Moment hierarchy for the spin-1/2 XY model in a field on the anisotropic kagome lattice, J = (1, 0.6), h = 1.5

Spins 1/2 with Pauli matrices X, Y, Z sit on the infinite anisotropic kagome lattice. Its 2D cell has three sites (A, B1, B2), and B1(0,1) is B1 shifted by (0,1) cells. Each cell's six bonds form two symmetry classes:
class 1, J₁ = 1: A–B1, A–B1(0,1), A–B2, A–B2(−1,1) (making a connected net)
class 2, J₂ = 0.6: B1–B2, B1–B2(−1,0) (making chains)
H = Σ J (XᵢXⱼ + YᵢYⱼ) − h Σ Zᵢ counts each bond once, with h = 1.5. Bound the ground-state energy per site, e.

Bounds and proved ranges are rounded outwards (lower ends down, upper ends up), and a tiny safety margin can shift even round values. Gaps and percentages come from the printed numbers.

Let t₁, t₂ be the means of ⟨XX + YY⟩ over each class and m(A), m(B) those of ⟨Z⟩ over each letter's sites. Then e = (4/3)t₁ + 0.4 t₂ − 0.5 m(A) − m(B). Averaged over spin rotations about z, a bond has ⟨XX⟩ = ⟨YY⟩ = t/2. Squares give a first bound. Products are symmetrized, so that anticommuting strings cancel, and a string outside H is bounded by ±1.
Call A site 0 and B1, B2, B1(0,1), B2(−1,1) sites 1 to 4, with T₁ = X₀X₁+X₀X₂+X₀X₃+X₀X₄+Y₀Y₁+Y₀Y₂+Y₀Y₃+Y₀Y₄ and T₂ = Z₀. For V = −2.11 − 0.35 T₁ + T₂,
  0 ≤ V² = 4.4521 + 1.477 T₁ − 4.22 T₂ + 0.1225 T₁² − 0.7 T₁T₂ + T₂².
On average T₁ = 4t₁, T₂ = m(A), T₁² ≤ 32 + 4t₂, T₁T₂ = 0 and T₂² = 1, so 5.908 t₁ + 0.49 t₂ − 4.22 m(A) ≥ −9.3721.
Call B1 site 0 and A, A(0,−1), B2, B2(−1,0) sites 1 to 4, with T₁ = X₀X₁+X₀X₂+Y₀Y₁+Y₀Y₂, T₂ = X₀X₃+X₀X₄+Y₀Y₃+Y₀Y₄ and T₃ = Z₀. For V = −1.59 − 0.29 T₁ − 0.17 T₂ + T₃,
  0 ≤ V² = 2.5281 + 0.9222 T₁ + 0.5406 T₂ − 3.18 T₃ + 0.0841 T₁² + 0.0986 T₁T₂ − 0.58 T₁T₃ + 0.0289 T₂² − 0.34 T₂T₃ + T₃².
On average T₁ = 2t₁, T₂ = 2t₂, T₃ = m(B), T₁² ≤ 12, T₁T₂ ≤ 4 + 2t₁, T₁T₃ = 0, T₂² ≤ 12, T₂T₃ = 0 and T₃² = 1, so 2.0416 t₁ + 1.0812 t₂ − 3.18 m(B) ≥ −5.2785.
Multiplying by 0.117 and 0.3145 and adding gives e ≥ −2.75663 + R, with the remainder R = 0.00002 t₁ + 0.00264 t₂ − 0.00626 m(A) + 0.00011 m(B) (rounded away from zero). Since t₁ ≥ −2, t₂ ≥ −2, m(A) ≤ 1 and m(B) ≥ −1, R ≥ −0.01169. So e ≥ −2.7684.

Any state bounds e from above. These repeat a unit along the given cell vectors, perhaps with commuting or disjoint gates on top, so that interval arithmetic can evaluate them on the infinite lattice.
optimized unit | repeated by | e ≤
three unentangled spins | (1,0) (0,1) | −1.6017
three spins with 6 commuting gates exp(−iθSᶻSᶻ), one a bond, in local axes | (1,0) (0,1) | −1.6649
one 12-site cluster | (2,−2) (1,1) | −1.6719
one 15-site cluster joined by three 4-site gates | (2,−3) (1,1) | −1.6997

The matrix ⟨P†Q⟩ over any list of operators is positive semidefinite in every state. A ground state averaged over symmetries keeps its energy, so entries can be equated under translations and 4 point operations, and many vanish or coincide by spin symmetries and time reversal. Optimizing over the remaining entries, or moments, is a semidefinite program, whose dual certificate is verified in interval arithmetic. Lists are centred on A and B1, with 1 included, and reach is the sum of an operator's sites' distances from the centre, in bonds. For example, with A, B1, B2, B1(0,1) as sites 0 to 3, the matrix's real part includes
P \ Q | X₀ | X₁ | X₂ | iZ₀Y₂ | iZ₀Y₃
X₀ | 1 | (1/2)t₁ | (1/2)t₁ | (1/2)t₁ | (1/2)t₁
X₁ | (1/2)t₁ | 1 | (1/2)t₂ | 0 | 0
X₂ | (1/2)t₁ | (1/2)t₂ | 1 | −⟨Z₀Z₂⟩ | 0
iZ₀Y₂ | (1/2)t₁ | 0 | −⟨Z₀Z₂⟩ | 1 | ⟨Y₂Y₃⟩
iZ₀Y₃ | (1/2)t₁ | 0 | 0 | ⟨Y₂Y₃⟩ | 1

rung | operators added (how many at each centre) | moments | e ≥ | relative gap to −1.6997 | uncertified t₁, t₂, m(A), m(B) | seconds
1 | X, Y, Z to reach 1 (15+15); H's own bond strings to reach 1 (8+8) | 24 | −1.8818 | 11% | −1.03, 0.53, 0.13, 0.66 | <0.1
2 | X, Y, Z to reach 2 (39+39); H's own bond strings to reach 4 (36+36) | 200 | −1.8818 | 11% | −1.03, 0.53, 0.13, 0.66 | 0.1
3 | other Pauli strings on bonds to reach 2 (42+42) | 341 | −1.7824 | 4.9% | −0.87, 0.40, 0.18, 0.69 | 0.2
4 | products of spins two steps apart to reach 2 (108+108) | 789 | −1.7559 | 3.3% | −0.84, 0.36, 0.19, 0.69 | 0.8
5 | three-spin products to reach 2 (162+162) | 1030 | −1.7506 | 3.0% | −0.82, 0.36, 0.21, 0.70 | 3
6 | X, Y, Z to reach 4 (135+135); H's own bond strings to reach 6 (88+88); other Pauli strings on bonds to reach 4 (126+126); three-spin products to reach 3 (378+378) | 6589 | −1.7352 | 2.1% | −0.80, 0.35, 0.22, 0.69 | 110
Three-spin products live on connected triples.

Starting from rung 5's −1.7506, each group of operators is either dropped or extended by one shell, and the extensions' gains were used to choose rung 6:
operators | e ≥ if dropped | next reach (how many) | moments | e ≥ if extended
X, Y, Z | −1.7511 | 3 (81+81) | 1864 | −1.7453
H's own bond strings | −1.7522 | 5 (68+68) | 1782 | −1.7446
other Pauli strings on bonds | −1.7514 | 3 (98+98) | 1668 | −1.7475
products of spins two steps apart | −1.7629 | 3 (180+180) | 1985 | −1.7485
three-spin products | −1.7559 | 3 (378+378) | 2143 | −1.7447
Dropping products of spins two steps apart costs most, 0.0123 or 24% of that rung's gap. Adding other Pauli strings on bonds gained 0.0994 at first, but only 0.0008 of that is lost by dropping them now.

Rung 6 raises the −2.7684 worked out above to −1.7352, with a separate certificate that isn't printed. So −1.7352 ≤ e ≤ −1.6997, which is 0.0980 to 0.1335 below the unentangled state's −1.6017. Diagonalizing 12 sites with periods (2,0) (1,−2) gives an uncertified −1.7420, which the lower bound rules out for the infinite lattice. Minimizing and maximizing a mean under rung 5 and e ≤ −1.6997 bounds it too.
symmetry-averaged mean | rung 6, uncertified | best trial state | proved range
t₁ | −0.803 | −0.752 | −1.002 to −0.541
t₂ | 0.345 | 0.370 | 0.019 to 0.626
m(A) | 0.217 | 0.249 | not run
m(B) | 0.694 | 0.721 | 0.519 to 0.846
XX on A–B1(1,0) (2 steps) | −0.165 | not run | −0.375 to 0.166
XX on A–A(0,1) (2 steps) | 0.364 | not run | 0.110 to 0.536
XX on A–A(1,0) (3 steps) | 0.253 | not run | −0.556 to 0.654
XX on A–B1(−1,0) (3 steps) | −0.170 | not run | not run
XX on A–A(1,1) (4 steps) | 0.269 | not run | not run

At other values of h, rung 5 and a state with commuting gates, its repeating unit and angles chosen afresh for each row, give these bounds, beside the rung's uncertified means:
h | e ≥ | e ≤ | relative gap | t₁ | t₂ | m(A) | m(B) | XX on A–B1(1,0)
0 | −1.2033 | −1.1355 | 6.0% | −1.11 | 0.71 | 0.00 | 0.00 | −0.31
0.5 | −1.3307 | −1.2116 | 9.8% | −0.98 | 0.38 | −0.07 | 0.56 | −0.12
1 | −1.5185 | −1.3989 | 8.5% | −0.95 | 0.39 | 0.01 | 0.61 | −0.16
2 | −2.0594 | −2.0250 | 1.7% | −0.57 | 0.28 | 0.49 | 0.81 | −0.18
2.5 | −2.5001 | −2.4999 | 0.0080% | 0.00 | 0.00 | 1.00 | 1.00 | 0.00
3.5 | −3.5001 | −3.4999 | 0.0057% | 0.00 | 0.00 | 1.00 | 1.00 | 0.00